Slowest relaxation of a stirred mixture of 4 species

N particles react by
A + C ⇌ 2B, k = 2 forward, 1 back
A + D ⇌ 2B, k = 1 forward, 1 back
2C ⇌ C + D, k = 2 forward, 1 back
C + D ⇌ 2D, k = 2 forward, 1 back
at rates k·nn′/N, or k·n(n − 1)/N for like reactants. Bound the master equation's least nonzero decay rate Δ, over all compositions, as N → ∞.

All bounds are rounded outwards (lower ones down, upper ones up).

Write dp/dt = −Hp/N. Detailed balance holds at A:B:C:D = 2:2:1:2, so H is similar to a sum of positive terms hᵢⱼ, one for each pair of particles. It conserves n(B) + 2n(C) + 2n(D). Two particles: H = [[2,0,−2], [0,1,−2], [−2,−1,4]] on AC,AD,BB; H = [[4,−1,0], [−4,3,−2], [0,−2,2]] on CC,CD,DD; and H = 0 on any other pair. So a pair term has norm 6.

Upper bounds. The fractions obey a′ = −2ac − ad + 2b², b′ = 4ac + 2ad − 4b², c′ = −2ac + b² − 2c² − cd + d², d′ = −ad + b² + 2c² + cd − d². Near an equilibrium, linear observables are eigenfunctions up to an error of order 1/√N, so each nonzero eigenvalue x of the linearized dynamics is at least Δ. Among the species present, its matrix is minus the Jacobian. For absent species it is instead minus the rate matrix of one such particle in that background, which counts as lost when a reaction leaves two of them. A search for equilibria with low x gave these examples. By composition A:B:C:D,
1:0:0:0 has [[0,0,0,0], [0,0,0,0], [0,0,2,0], [0,0,0,1]], x²(x − 1)(x − 2) = 0, so Δ ≤ 1.
0:0:1:2 has [[4,0,0,0], [0,0,0,0], [0,0,6,−3], [0,0,−6,3]]/3, x²(3x − 4)(x − 3) = 0, so Δ ≤ 4/3.
72:12:1:2 has [[4,−48,144,72], [−8,96,−288,−144], [2,−24,150,−3], [2,−24,−6,75]]/87, x²(2523x² − 9425x + 7644) = 0, so Δ ≤ 1.191.
2:2:1:2 has [[4,−8,4,2], [−8,16,−8,−4], [2,−4,10,−3], [2,−4,−6,5]]/7, x²(49x² − 245x + 272) = 0, so Δ ≤ (35 − √137)/14 ≤ 1.664.
1:2:2:4 has [[8,−8,2,1], [−16,16,−4,−2], [4,−4,14,−6], [4,−4,−12,7]]/9, x²(9x − 19)(9x − 26) = 0, so Δ ≤ 19/9.

Lower bounds. H² sums products of pair terms that coincide (≥ 0), share one particle (T) or are disjoint (R ≥ 0). If T + tR ≥ κH for n particles and some fixed t, averaging over the n-subsets of N particles gives T + tR(n − 3)/(N − 3) ≥ κH(N − 2)/(n − 2). For large N the left side is at most H², so Δ ≥ κ/(n − 2). For n = 3, κ is the least generalized eigenvalue away from the zero mode. On the classes of connected states on which H acts:
AAC,AAD,ABB: H = [[4,0,−2], [0,2,−2], [−4,−2,4]], T = [[8,0,−4], [0,2,−2], [−8,−2,6]], (κ − 1)(κ − 2) = 0, κ = 1
ABC,ABD,BBB: H = [[2,0,−6], [0,1,−6], [−2,−1,12]], T = [[8,4,−48], [8,4,−48], [−16,−8,96]], κ(κ − 8) = 0, κ = 0
ACC,ACD,ADD,BBC,BBD: H = [[8,−1,0,−2,0], [−4,6,−2,−2,−2], [0,−2,4,0,−2], [−4,−1,0,4,0], [0,−2,−2,0,4]], T = [[40,−7,0,−10,2], [−28,22,−10,−2,−4], [0,−10,10,4,−2], [−20,−1,2,4,2], [8,−4,−2,4,2]], 9κ⁴ − 72κ³ + 93κ² + 258κ − 316 = 0, κ = −1.763
BCC,BCD,BDD: H = [[4,−1,0], [−4,3,−2], [0,−2,2]], T = [[0,0,0], [0,0,0], [0,0,0]], κ² = 0, κ = 0
CCC,CCD,CDD,DDD: H = [[12,−2,0,0], [−12,10,−4,0], [0,−8,8,−6], [0,0,−4,6]], T = [[108,−30,6,0], [−180,102,−48,18], [72,−96,78,−54], [0,24,−36,36]], (κ − 3)(2κ − 15)(κ − 12) = 0, κ = 3
That proves nothing.
For n = 4, t = 1, κ is the least generalized eigenvalue away from the zero mode. On the worst classes of connected states on which H acts:
AAAC,AAAD,AABB: H = [[6,0,−2], [0,3,−2], [−6,−3,4]], T + R = [[24,0,−8], [0,6,−4], [−24,−6,12]], (κ − 2)(κ − 4) = 0, κ = 2
AABC,AABD,ABBB: H = [[4,0,−6], [0,2,−6], [−4,−2,12]], T + R = [[24,8,−60], [16,10,−54], [−40,−18,114]], κ² − 11κ + 14 = 0, κ = (11 − √65)/2
AACC,AACD,AADD,ABBC,ABBD,BBBB: H = [[12,−1,0,−2,0,0], [−4,9,−2,−2,−2,0], [0,−2,6,0,−2,0], [−8,−2,0,6,0,−12], [0,−4,−4,0,5,−12], [0,0,0,−2,−1,24]], T + R = [[112,−14,0,−22,2,24], [−56,62,−20,−12,−12,48], [0,−20,28,4,−8,24], [−88,−12,4,50,14,−288], [16,−24,−16,28,28,−288], [16,8,4,−48,−24,480]], 100κ⁵ − 4053κ⁴ + 53984κ³ − 291576κ² + 588744κ − 264384 = 0, κ = 0.6171
ABCC,ABCD,ABDD,BBBC,BBBD: H = [[8,−1,0,−6,0], [−4,6,−2,−6,−6], [0,−2,4,0,−6], [−4,−1,0,12,0], [0,−2,−2,0,12]], T + R = [[56,−3,0,−78,6], [−12,34,−2,−54,−60], [0,−2,18,12,−54], [−52,−9,2,108,6], [8,−20,−18,12,102]], 9κ⁴ − 216κ³ + 1713κ² − 4878κ + 3488 = 0, κ = 1.058
ACCC,ACCD,ACDD,ADDD,BBCC,BBCD,BBDD: H = [[18,−2,0,0,−2,0,0], [−12,15,−4,0,−2,−2,0], [0,−8,12,−6,0,−2,−2], [0,0,−4,9,0,0,−2], [−6,−1,0,0,8,−1,0], [0,−4,−2,0,−4,7,−2], [0,0,−2,−3,0,−2,6]], T + R = [[276,−52,6,0,−36,6,0], [−312,218,−84,18,−4,−22,12], [72,−168,152,−96,24,−8,−8], [0,24,−64,78,0,12,−12], [−108,−2,6,0,40,−6,0], [72,−44,−8,18,−24,30,−12], [0,24,−8,−18,0,−12,20]], κ = 1.585
BCCC,BCCD,BCDD,BDDD: H = [[12,−2,0,0], [−12,10,−4,0], [0,−8,8,−6], [0,0,−4,6]], T + R = [[108,−30,6,0], [−180,102,−48,18], [72,−96,78,−54], [0,24,−36,36]], (κ − 3)(2κ − 15)(κ − 12) = 0, κ = 3
So Δ ≥ 0.308.

Lower bounds on Δ as n grows. Knabe's version uses only the n-particle gap ε and the pair term's norm, and the other columns are κ/(n − 2):
n | largest matrix | gap ε of H ≥ | Knabe (ε − 6)/(n − 2) | t = 0 | t = 1 | t = 100 | seconds
3 | 5 | 1.479 | none | fails (≈ −1.8) | fails (≈ −1.8) | fails (≈ −1.8) | 0.02
4 | 7 | 2.917 | none | fails (≈ −0.27) | 0.308 | 0.529 | 0.05
5 | 9 | 4.315 | none | 0.304 | 0.770 | 0.958 | 0.08
7 | 15 | 6.866 | 0.1732 | 0.762 | 1 | 1 | 0.1
10 | 26 | 10.56 | 0.57 | 0.948 | 1 | 1 | 0.2
15 | 51 | 15.71 | 0.746 | 1 | 1 | 1 | 0.7
25 | 126 | 25.83 | 0.862 | 1 | 1 | 1 | 9.6

So Δ = 1 exactly. A worst state (uncertified) at n = 25, t = 100 has mean composition 96:<1:≈0:4%, against 100:0:0:0% for the best equilibrium above.